Sobolev-type inequalities for a quadratic-plus-quartic potential in three dimensions

(a) A particle in three dimensions has H = −∇² + V with V = r⁴ + r²/4 (ħ²/2m = 1). E₀ is its lowest energy with angular momentum ℓ = 2. Bound E₀ from below by integrals over the classically allowed region.
(b) As in (a), with ℓ = 3.

Bounds are rounded outwards (lower ones down, upper ones up), and integrals are rounded up. Gaps and percentages come from the rounded numbers as printed.

(a) Writing ψ = r²Yf(r), with Y a spherical harmonic, makes f a radial function in 7 dimensions, with ∇²f = f″ + 6f′/r and weight r⁶.

On the line, a well −v binds with energy at most κ², where κ^(2p − 1) = Cₚ∫vᵖ, C₁ = 1/2, C₂ = 3/16 and C₃ = 5/36 (Keller's sharp form of Sobolev's inequality). In the variable ln r, H ≥ μ says that the well r²(μ − V) binds with κ ≤ 5/2. V increases, so for μ = V(R) it is enough that Cₚ∫r^(2p − 1)(μ − V)ᵖ dr over (0, R) is at most (5/2)^(2p − 1).

With r = Rs, μ − V = a(1 − s⁴) + b(1 − s²), where a = R⁴ and b = R²/4. Let Iₚ = ∫r^(2p − 1)(μ − V)ᵖ over (0, R).

I₁ = R²(a/3 + b/4) = R⁶/3 + R⁴/16. At R = 1.55, with each term rounded up, that is at most 4.623 + 0.361 = 4.984, within the allowed 5, so E₀ ≥ 1.55⁴ + (1/4)·1.55² > 6.372.

I₂ = R⁴(a²/12 + 7ab/60 + b²/24) = R¹²/12 + 7R¹⁰/240 + R⁸/384. At R = 1.76, with each term rounded up, that is at most 73.62 + 8.32 + 0.24 = 82.18, within the allowed 250/3, so E₀ ≥ 1.76⁴ + (1/4)·1.76² > 10.369.

I₃ = R⁶(8a³/315 + 29a²b/560 + ab²/28 + b³/120) = 8R¹⁸/315 + 29R¹⁶/2240 + R¹⁴/448 + R¹²/7680. At R = 1.745, with each term rounded up, that is at most 571.7 + 95.7 + 5.5 + 0.2 = 673.1, within the allowed 5625/8, so E₀ ≥ 1.745⁴ + (1/4)·1.745² > 10.033.

Upper bound. The mean energy of any trial state is at least E₀. The state f = e^(−ar²/2) has ⟨rⁿ⁺²⟩/⟨rⁿ⟩ = (n + 7)/(2a), and kinetic energy 7a/2. So ⟨H⟩ = 7a/2 + 63/(4a²) + 7/(8a), which has a minimum near a = 2.12, and a = 11/5 gives E₀ ≤ 77/10 + 1575/484 + 35/88 = 54943/4840 < 11.352.

A more flexible state does better. Take f = (1 + r²)φ with φ = e^(−11r²/8), so that f′/φ = −11r³/4 − 3r/4. Averaging over the normalized φ², ⟨rⁿ⁺²⟩/⟨rⁿ⟩ = 2(n + 7)/11, so ⟨r²⟩ = 14/11, ⟨r⁴⟩ = 252/121, ⟨r⁶⟩ = 504/121 and ⟨r⁸⟩ = 13104/1331. Then
  norm = ⟨r⁴ + 2r² + 1⟩ = 252/121 + 28/11 + 1 = 681/121
  kinetic = ⟨121r⁶/16 + 33r⁴/8 + 9r²/16⟩ = 63/2 + 189/22 + 63/88 = 3591/88
  potential = ⟨r⁸ + 9r⁶/4 + 3r⁴/2 + r²/4⟩ = 13104/1331 + 1134/121 + 378/121 + 7/22 = 60319/2662
and E₀ ≤ (3591/88 + 60319/2662)/(681/121) < 11.277.

So 10.369 ≤ E₀ ≤ 11.277, a gap of 8.1% of the height above the bottom of the well. Numerically (uncertified) E₀ ≈ 11.2655. On the same scale the lower bounds 6.372, 10.369 and 10.033 miss it by 43%, 8.0% and 11%, and the upper bounds 11.352 and 11.277 by 0.77% and 0.10%.

(b) Writing ψ = r³Yf(r), with Y a spherical harmonic, makes f a radial function in 9 dimensions, with ∇²f = f″ + 8f′/r and weight r⁸.

In the variable ln r, H ≥ μ says that the well r²(μ − V) binds with κ ≤ 7/2. V increases, so for μ = V(R) it is enough that Cₚ∫r^(2p − 1)(μ − V)ᵖ dr over (0, R) is at most (7/2)^(2p − 1).

With r = Rs, μ − V = a(1 − s⁴) + b(1 − s²), where a = R⁴ and b = R²/4.

I₁ = R²(a/3 + b/4) = R⁶/3 + R⁴/16. At R = 1.6, with each term rounded up, that is at most 5.593 + 0.41 = 6.003, within the allowed 7, so E₀ ≥ 1.6⁴ + (1/4)·1.6² = 4496/625 > 7.19.

I₂ = R⁴(a²/12 + 7ab/60 + b²/24) = R¹²/12 + 7R¹⁰/240 + R⁸/384. At R = 1.915, with each term rounded up, that is at most 202.7 + 19.4 + 0.5 = 222.6, within the allowed 686/3, so E₀ ≥ 1.915⁴ + (1/4)·1.915² > 14.36.

I₃ = R⁶(8a³/315 + 29a²b/560 + ab²/28 + b³/120) = 8R¹⁸/315 + 29R¹⁶/2240 + R¹⁴/448 + R¹²/7680. At R = 1.92, with each term rounded up, that is at most 3194 + 442 + 21 + 1 = 3658, within the allowed 151263/40, so E₀ ≥ 1.92⁴ + (1/4)·1.92² > 14.51.

Upper bound. The state f = e^(−ar²/2) has ⟨rⁿ⁺²⟩/⟨rⁿ⟩ = (n + 9)/(2a), and kinetic energy 9a/2. So ⟨H⟩ = 9a/2 + 99/(4a²) + 9/(8a), which has a minimum near a = 2.26, and a = 7/3 gives E₀ ≤ 21/2 + 891/196 + 27/56 = 6087/392 < 15.53.

So 14.51 ≤ E₀ ≤ 15.53, a gap of 6.6% of the height above the bottom of the well. Numerically (uncertified) E₀ ≈ 15.431. On the same scale the lower bounds 7.19, 14.36 and 14.51 miss it by 53%, 6.9% and 6.0%, and the upper by 0.64%.